Is there a complete gap above band 6 of a rectangular lattice with plane group p2mg?

An atom in the infinite continuum has H = −∇² + V with

V = −2 sin x sin y − 0.8 cos 2x − 1.5 cos 2x cos y.

The coordinates are the phases bᵢ·r of the cell's reciprocal basis, so ∇² = ∂x² + 1.5∂y², with energies in units of ħ²b₁²/2m. Reciprocal vectors G = (h, j) have integer entries, and |G|² = h² + 1.5j². Bound Δ = min E₇(k) − max E₆(k), over the whole Brillouin zone of the primitive cell.

Bounds are rounded outwards (lower ones down, upper ones up), and squared distances are rounded up. Percentages and bounds on Δ come from the printed numbers, unless marked “before rounding” or “by slope”.

Term by term V ≥ −(2×1 + 0.8×1 + 1.5×1) = −4.3, and subdividing the cell proves V ≥ v = −2.31. Treated as separate oscillators (uncertified), the wells give Δ ≈ 0.17.

well at (in units of π) | per primitive cell | V | curvatures κ | quanta √(2κ) | lowest level
(0, 0) | 2 | −2.30 | 1.47, 9.98 | 1.71, 4.47 | 0.79
(1/2, 0.70) | 2 | −1.70 | 2.00, 3.75 | 2.00, 2.74 | 0.67

Symmetry and time reversal leave 1/4 of the zone, a quadrilateral with corners Γ = (0, 0), X = (1/2, 0), Y = (0, 1/2) and S = (1/2, 1/2), where |k|² ≤ 5/8. Plane waves up to a cutoff give upper bounds. On the rest H(k) ≥ d(G) = (|G| − |k|max)² − 2.31. If every d exceeds 3.2, subtracting Σ V|G⟩⟨G|V/(d − 3.2) over them (Schur) gives a lower matrix, whose levels below 3.2 are lower bounds at every k. Where a coarse search puts the edges, the two matrices give:

G² up to | waves | least d | E₆ at (2/5, 1/2) | E₇ at Γ
4 | 11 | (√5.5 − 0.791)² − 2.31 ≈ 0.1 | ≤ 2.627, no lower bound | ≤ 2.269, no lower bound
9 | 23 | (√10 − 0.791)² − 2.31 ≈ 3.3 | [0.999, 2.404] | [0.720, 2.191]
17.5 | 51 | (√22 − 0.791)² − 2.31 ≈ 12.9 | [2.3511, 2.3524] | [2.14614, 2.14703]
38.5 | 103 | (√40 − 0.791)² − 2.31 ≈ 28.3 | [2.351647, 2.351652] | [2.146562, 2.146564]

With 103 waves, the symmetry points and corners show that Δ ≤ 2.147 − 2.214 = −0.067:

k | levels for V = 0 | lower bands, roughly | E₆ | E₇
Γ | 0, 1 (×2), 3/2 (×2), 5/2 (×4) | −0.45, 0.28, 0.32, 1.10, 1.79 | [1.970, 1.971] | [2.146, 2.147]
X | 1/4 (×2), 7/4 (×4), 9/4 (×2) | −0.25, −0.25, 0.95, 0.95, 1.59 | [1.594, 1.595] | [2.743, 2.744]
Y | 3/8 (×2), 11/8 (×4), 27/8 (×2) | −0.23, −0.05, 0.40, 1.14, 1.14 | [1.945, 1.946] | [3.059, 3.060]
S | 5/8 (×4), 21/8 (×4) | −0.12, −0.12, 0.50, 0.50, 2.21 | [2.214, 2.215] | [2.550, 2.551]

In between, use that H(k) − |k|² is affine in k. Cut the domain into six cells and freeze the six lowest states of each centre. Their top Ritz value is at least E₆ and convex in k, so the corners prove E₆ ≤ 2.552:

corners | top Ritz value there
Γ, Y, (1/4, 1/4) | 2.534, 2.218, 2.348
Γ, X, (1/4, 1/4) | 2.098, 1.715, 2.283
(1/4, 1/4), Y, (1/4, 1/2) | 2.409, 1.957, 2.126
(1/4, 1/4), (1/4, 1/2), (3/8, 3/8) | 2.400, 2.144, 2.414
(1/4, 1/4), X, S | 2.300, 1.811, 2.550
(3/8, 3/8), (1/4, 1/2), S | 2.420, 2.128, 2.552

For E₇, cut the domain afresh, and in each cell add to the lower matrix a large multiple of the projector on the centre's six lowest states. That has rank six, so the least eigenvalue μ is still at most E₇. For any point c, μ − |k − c|² is concave in k, so its least value at the corners bounds the whole cell. With rounded entries this gives E₇ ≥ 2.025:

corners | μ there | c | squared distance to c | least difference
Γ, (0, 1/4), (1/4, 1/4) | 2.025, 2.244, 2.349 | Γ | 0, 0.094, 0.157 | 2.025
Γ, (1/4, 0), (1/4, 1/4) | 2.049, 2.259, 2.383 | Γ | 0, 0.063, 0.157 | 2.049
(0, 1/4), Y, (1/4, 1/4) | 2.381, 3.036, 2.241 | (1/4, 1/4) | 0.063, 0.157, 0 | 2.241
(1/4, 0), X, (1/4, 1/4) | 2.319, 2.663, 2.332 | (0.25, 0.11) | 0.019, 0.081, 0.030 | 2.300
(1/4, 1/4), Y, S | 2.226, 3.040, 2.211 | (0.39, 0.39) | 0.049, 0.171, 0.031 | 2.177
(1/4, 1/4), X, S | 2.359, 2.499, 2.403 | (0.38, 0.31) | 0.023, 0.159, 0.069 | 2.334

Conversely, E₆ ≥ 2.3797463 at about (0.409, 0.448), found by the bisection below, and E₇ ≤ 2.1465638 at Γ, so Δ ≤ −0.2331825. The slack is the distance to that, as a share of its size. Now bisect the worst cell repeatedly, each half keeping its parent's bound if that is better. Here the corner values and distances aren't rounded. For comparison, the last column uses only that √(E + 2.31) has slope at most 1 in k, with at least as many cells.

cells | max E₆ ≤ | min E₇ ≥ | Δ ≥ | slack | time | Δ ≥, by slope
2 + 2 | 2.785 | 1.763 | −1.022 | 338% | 33 ms | −3.390
6 + 6 | 2.552 | 2.025 | −0.527 | 126% | 0.1 s | −1.987
24 + 24 | 2.414 | 2.145 | −0.269 | 15% | 0.5 s | −0.902
100 + 100 | 2.3850 | 2.1465 | −0.2385 | 2.3% | 2.2 s | −0.398
400 + 100 | 2.38012 | 2.14656 | −0.23356 | 0.16% | 4.5 s | −0.266
1600 + 100 | 2.3797544 | 2.1465629 | −0.2331915 | 0.0039% | 13 s | −0.242

So −0.2331915 ≤ Δ ≤ −0.2331825, and the bands overlap. Before rounding, the cutoff's uncertainty in the two levels behind the upper bound makes up 58% of this interval. Discarding the cells whose bounds rule them out puts the maximum within 0.088 of (0.409, 0.448) and the minimum within 0.0016 of Γ, up to symmetry, so the overlap is indirect. The symmetry points and corners alone overestimate Δ by at least 2.146 − 2.215 + 0.2331 = 0.1641.

The same proof at other depths gives:

V scaled by | max E₆ | min E₇ | Δ
0.5 | [2.540, 2.543] | [2.150, 2.151] | [−0.393, −0.389]
1 | [2.3797463, 2.3797544] | [2.1465629, 2.1465638] | [−0.2331915, −0.2331825]
1.5 | [2.141, 2.142] | [1.957, 1.958] | [−0.185, −0.183]
2 | [1.830, 1.831] | [1.714, 1.715] | [−0.117, −0.115]